Rotating before bounding: six Majorana fermions with six couplings

The γᵢ are Hermitian, with γᵢγⱼ + γⱼγᵢ = 2δᵢⱼ, and act on 8 states, of both fermion parities. A string is a Hermitian product such as iγ₁γ₂, and squares to 1. Enclose the lowest eigenvalue E₀ of
  (a) H = iγ₄γ₆ + γ₁γ₂γ₃γ₄ + γ₁γ₂γ₃γ₅ − γ₁γ₂γ₄γ₅ − γ₁γ₃γ₄γ₆ − γ₂γ₃γ₄γ₆
  (b) H = 2iγ₄γ₆ − γ₁γ₂γ₃γ₄ + 3γ₁γ₂γ₃γ₅ − 3γ₁γ₂γ₄γ₅ − 3γ₁γ₃γ₄γ₆ − γ₂γ₃γ₄γ₆
  (c) H = iγ₄γ₆ + γ₁γ₂γ₃γ₄ + 2γ₁γ₂γ₃γ₅ − 2γ₁γ₂γ₄γ₅ − γ₁γ₃γ₄γ₆ − 2γ₂γ₃γ₄γ₆

Bounds, including intermediate ones, are rounded outwards (lower ones down, upper ones up). Percentages come from the rounded numbers as printed.

(a) A sum Σ aP of mutually anticommuting strings squares to Σ a², so it is at least −√(Σ a²). Splitting the terms into such groups,
  γ₁γ₂γ₃γ₄ + γ₁γ₂γ₃γ₅ − γ₁γ₂γ₄γ₅ ≥ −√(1 + 1 + 1) = −√3
  −γ₁γ₃γ₄γ₆ − γ₂γ₃γ₄γ₆ ≥ −√(1 + 1) = −√2
  iγ₄γ₆ ≥ −1
and E₀ ≥ −1 − √2 − √3 ≥ −4.1463.

A unitary U = exp(iθG/2) keeps the spectrum but changes this bound, so G and θ can be chosen to improve it. A string P that anticommutes with G becomes U†PU = cP + i·sPG, where c = cos θ and s = sin θ. G = iγ₃γ₄ with c = 0.6, s = −0.8 sends
  iγ₄γ₆ → (3i/5)γ₄γ₆ − (4i/5)γ₃γ₆, γ₁γ₂γ₃γ₅ → 0.6γ₁γ₂γ₃γ₅ + 0.8γ₁γ₂γ₄γ₅, −γ₁γ₂γ₄γ₅ → −0.6γ₁γ₂γ₄γ₅ + 0.8γ₁γ₂γ₃γ₅
and gives H′ = (3i/5)γ₄γ₆ − (4i/5)γ₃γ₆ + γ₁γ₂γ₃γ₄ + 1.4γ₁γ₂γ₃γ₅ + 0.2γ₁γ₂γ₄γ₅ − γ₁γ₃γ₄γ₆ − γ₂γ₃γ₄γ₆.

Grouping again,
  γ₁γ₂γ₃γ₄ + 1.4γ₁γ₂γ₃γ₅ − (4i/5)γ₃γ₆ ≥ −1.898
  0.2γ₁γ₂γ₄γ₅ + (3i/5)γ₄γ₆ ≥ −0.633
  −γ₁γ₃γ₄γ₆ − γ₂γ₃γ₄γ₆ ≥ −1.415
so E₀ ≥ −3.946.

For an upper bound, use the original H and start from the state with iγ₁γ₃ = 1, iγ₂γ₅ = iγ₄γ₆ = −1. Apply U in turn for
  G = iγ₁γ₂, c₁ = 21/29, s₁ = 20/29
  G = iγ₂γ₆, c₂ = 15/17, s₂ = 8/17
Only products of the fixed strings have nonzero means in the starting state, so ⟨iγ₄γ₆⟩ = ⟨γ₁γ₂γ₃γ₅⟩ = −c₂ = −15/17, ⟨γ₁γ₂γ₃γ₄⟩ = −c₁s₂ = −168/493, ⟨γ₁γ₂γ₄γ₅⟩ = s₁s₂ = 160/493, ⟨γ₁γ₃γ₄γ₆⟩ = c₁c₂ = 315/493, ⟨γ₂γ₃γ₄γ₆⟩ = s₁ = 20/29. This gives ⟨H⟩ = −15/17 − 168/493 − 15/17 − 160/493 − 315/493 − 20/29 = −109/29 ≤ −3.7586.

Hence −3.946 ≤ E₀ ≤ −3.7586, a gap of 5.0% of the trial energy's depth below the spectrum's mean (at 0). Numerically (uncertified) E₀ ≈ −3.7848, so the lower bound has 86% of the slack.

(b) Grouping the terms,
  −γ₁γ₂γ₃γ₄ + 3γ₁γ₂γ₃γ₅ − 3γ₁γ₂γ₄γ₅ ≥ −√(1 + 9 + 9) = −√19
  −3γ₁γ₃γ₄γ₆ − γ₂γ₃γ₄γ₆ ≥ −√(9 + 1) = −√10
  2iγ₄γ₆ ≥ −2
and E₀ ≥ −2 − √10 − √19 ≥ −9.5212.

G = iγ₃γ₄ with c = 0.6, s = −0.8 sends
  2iγ₄γ₆ → (6i/5)γ₄γ₆ − (8i/5)γ₃γ₆, 3γ₁γ₂γ₃γ₅ → 1.8γ₁γ₂γ₃γ₅ + 2.4γ₁γ₂γ₄γ₅, −3γ₁γ₂γ₄γ₅ → −1.8γ₁γ₂γ₄γ₅ + 2.4γ₁γ₂γ₃γ₅
and gives H′ = (6i/5)γ₄γ₆ − (8i/5)γ₃γ₆ − γ₁γ₂γ₃γ₄ + 4.2γ₁γ₂γ₃γ₅ + 0.6γ₁γ₂γ₄γ₅ − 3γ₁γ₃γ₄γ₆ − γ₂γ₃γ₄γ₆.

Grouping again,
  −γ₁γ₂γ₃γ₄ + 4.2γ₁γ₂γ₃γ₅ − (8i/5)γ₃γ₆ ≥ −4.605
  0.6γ₁γ₂γ₄γ₅ + (6i/5)γ₄γ₆ ≥ −1.342
  −3γ₁γ₃γ₄γ₆ − γ₂γ₃γ₄γ₆ ≥ −3.163
so E₀ ≥ −9.11.

For an upper bound, use the original H and start from the state with iγ₁γ₃ = 1, iγ₂γ₅ = iγ₄γ₆ = −1. Apply U in turn for
  G = iγ₃γ₄, c₁ = 15/17, s₁ = −8/17
  G = iγ₁γ₂, c₂ = 24/25, s₂ = 7/25
Then ⟨iγ₄γ₆⟩ = ⟨γ₁γ₂γ₃γ₅⟩ = −c₁ = −15/17, ⟨γ₁γ₂γ₃γ₄⟩ = 0, ⟨γ₁γ₂γ₄γ₅⟩ = −s₁ = 8/17, ⟨γ₁γ₃γ₄γ₆⟩ = c₂ = 24/25, ⟨γ₂γ₃γ₄γ₆⟩ = s₂ = 7/25. This gives ⟨H⟩ = 2·(−15/17) + 3·(−15/17) − 3·(8/17) − 3·(24/25) − 7/25 = −3818/425 ≤ −8.9835.

Hence −9.11 ≤ E₀ ≤ −8.9835, a gap of 1.4% of the trial energy's depth below the spectrum's mean (at 0). Numerically E₀ ≈ −9.0487, so the upper bound has 52% of the slack.

(c) Grouping the terms,
  γ₁γ₂γ₃γ₄ + 2γ₁γ₂γ₃γ₅ − 2γ₁γ₂γ₄γ₅ ≥ −√(1 + 4 + 4) = −3
  −γ₁γ₃γ₄γ₆ − 2γ₂γ₃γ₄γ₆ ≥ −√(1 + 4) = −√5
  iγ₄γ₆ ≥ −1
and E₀ ≥ −4 − √5 ≥ −6.2361.

G = γ₁γ₂γ₅γ₆ with c = 0.96, s = −0.28 sends
  iγ₄γ₆ → (24i/25)γ₄γ₆ − 0.28γ₁γ₂γ₄γ₅, 2γ₁γ₂γ₃γ₅ → 1.92γ₁γ₂γ₃γ₅ + (14i/25)γ₃γ₆, −2γ₁γ₂γ₄γ₅ → −1.92γ₁γ₂γ₄γ₅ − (14i/25)γ₄γ₆
and gives H′ = (2i/5)γ₄γ₆ − 2.2γ₁γ₂γ₄γ₅ + γ₁γ₂γ₃γ₄ + 1.92γ₁γ₂γ₃γ₅ + (14i/25)γ₃γ₆ − γ₁γ₃γ₄γ₆ − 2γ₂γ₃γ₄γ₆.

Grouping again,
  γ₁γ₂γ₃γ₄ + 1.92γ₁γ₂γ₃γ₅ − 2.2γ₁γ₂γ₄γ₅ ≥ −3.087
  (14i/25)γ₃γ₆ + (2i/5)γ₄γ₆ ≥ −0.689
  −γ₁γ₃γ₄γ₆ − 2γ₂γ₃γ₄γ₆ ≥ −2.237
so E₀ ≥ −6.013.

For an upper bound, use the original H and start from the state with iγ₂γ₃ = iγ₁γ₅ = 1, iγ₄γ₆ = −1. Apply U in turn for
  G = iγ₃γ₄, c₁ = 4/5, s₁ = −3/5
  G = iγ₁γ₂, c₂ = 15/17, s₂ = −8/17
  G = iγ₁γ₆, c₃ = 40/41, s₃ = −9/41
Then ⟨iγ₄γ₆⟩ = ⟨γ₁γ₂γ₃γ₅⟩ = −c₁c₃ + s₁s₂s₃ = −2936/3485, ⟨γ₁γ₂γ₃γ₄⟩ = c₂s₃ = −135/697, ⟨γ₁γ₂γ₄γ₅⟩ = −s₁c₃ − c₁s₂s₃ = 1752/3485, ⟨γ₁γ₃γ₄γ₆⟩ = −s₂ = 8/17, ⟨γ₂γ₃γ₄γ₆⟩ = c₂c₃ = 600/697. This gives ⟨H⟩ = −2936/3485 − 135/697 + 2·(−2936/3485) − 2·(1752/3485) − 8/17 − 2·(600/697) ≤ −5.9187.

Hence −6.013 ≤ E₀ ≤ −5.9187, a gap of 1.6% of the trial energy's depth below the spectrum's mean (at 0). Numerically E₀ ≈ −5.9266, so the lower bound has 92% of the slack.